Three proposed lower bounds for three attracting masses, 1, 1 and 1

In the 3D continuum (ħ = 1), three particles with masses 1, 1 and 1 have
H = p₁²/2 + p₂²/2 + p₃²/2 − 5/r₁₂ − 2/r₁₃ − 2/r₂₃.
E is the bottom of the spectrum at zero total momentum, with no exchange symmetry imposed.
Test these claims.
(a) The local energy of exp(−5r₁₂/4 − r₁₃/2 − r₂₃/2) is at least its value for a large triangle, where the 1/r terms vanish and no cosine exceeds 1: E ≥ (−25/4 − 1 − 1 − 5/2 − 5/2 − 1)/4.
(b) The local energy of exp(−5r₁₂/2 − r₁₃ − r₂₃) is −33/4 − (5/2)·cos θ₁ − (5/2)·cos θ₂ − cos θ₃, with θᵢ the angle at i. A triangle's cosines sum to at most 3/2, at 60°, so E ≥ −33/4 − (5/2 + 5/2 + 1)/2.
(c) Pair 12 has at least −25/4, and particle 3, with reduced mass 2/3, is bound best when the pair is one point, so E ≥ −25/4 − (2/3)·4²/2.

Final and intermediate bounds are rounded outwards (lower ones down, upper ones up), with their coefficients rounded in the safe direction. Gaps come from the printed bounds.

1. A trial state. Any state's mean energy bounds E from above. Put r₁₂ = x + y, r₁₃ = x + z, r₂₃ = y + z, with volume r₁₂r₁₃r₂₃ dx dy dz. For the weight exp(−αx − βy − γz), let Π = αβγ. In units of 1/Π³, the overlap (the integral of 1) is 2(α + β + γ)(αβ + αγ + βγ) − 4Π, and the integral of 1/r₁₂ is 2α²β² + (α + β + γ)Π. By parts, ψ = e^(−F) has ⟨p²⟩ = ⟨∇²F⟩/2. Take ψ = exp(−r₁₂ − r₁₃/2 − r₂₃/2).
ψ² has (α, β, γ) = (3, 3, 2), Π = 18 and overlap 2·8·21 − 4·18 = 264. 1/r₁₂ gives 2·9² + 144 = 306, 1/r₁₃ gives 2·6² + 144 = 216 and 1/r₂₃ gives 2·6² + 144 = 216.
Then p₁² gives 306 + (1/2)·216 = 414, p₂² gives 306 + (1/2)·216 = 414 and p₃² gives (1/2)·216 + (1/2)·216 = 216. The kinetic energy is (1/2)·414 + (1/2)·414 + (1/2)·216 = 522 and the net attraction is 5·306 + 2·216 + 2·216 = 2394.
Multiplying the exponents by λ gives ⟨H⟩ ≤ 1.9773λ² − 9.0681λ. At λ ≈ 2.293, E ≤ −9.0681²/(4·1.9773) ≤ −10.39.

2. A bound that holds. Each of these momenta is conjugate to its pair's separation, and is squared using p₁ + p₂ + p₃ = 0:
k₁₂ = p₁/2 − p₂/2, k₁₂² = p₁²/2 + p₂²/2 − p₃²/4
k₁₃ = p₁/4 − 3p₃/4, k₁₃² = p₁²/4 − 3p₂²/16 + 3p₃²/4
k₂₃ = p₂/4 − 3p₃/4, k₂₃² = −3p₁²/16 + p₂²/4 + 3p₃²/4
The kinetic energy is at least 46k₁₂²/49 + 24k₁₃²/49 + 24k₂₃²/49, term by term:
p₁²: (1/2)(46/49) + (1/4)(24/49) − (3/16)(24/49) = 1/2
p₂²: (1/2)(46/49) − (3/16)(24/49) + (1/4)(24/49) = 1/2
p₃²: −(1/4)(46/49) + (3/4)(24/49) + (3/4)(24/49) = 1/2
As ak² − g/r ≥ −g²/(4a), E ≥ −(25/(46/49) + 2·4/(24/49))/4 = −5929/552 ≥ −10.75.

3. The claims.
(a) comes to −3.57 (rounded down), and is false: the trial state lies at least 6.82 below it. Those exponents are half the cusp values, so −5/(2r₁₂) − 1/r₁₃ − 1/r₂₃ is left over and the local energy has no lower bound.
(b) comes to −11.25. That's true, as E ≥ −10.75, but the argument fails. With unequal weights the equilateral triangle isn't the worst: the cosine terms reach 5/2 + 5/2 − 1 = 4, not 3.
(c) comes to −11.59 (rounded down), and is sound. In Jacobi coordinates the kinetic energy has no cross term, and at fixed r₁₂ the outer part can be shared as 2 : 2 between two atoms.

Result: −10.75 ≤ E ≤ −10.39. Relative to the trial state's total binding, 10.39, the gaps are 3.5% (shared kinetic energy) and 11.5% (claim (c)).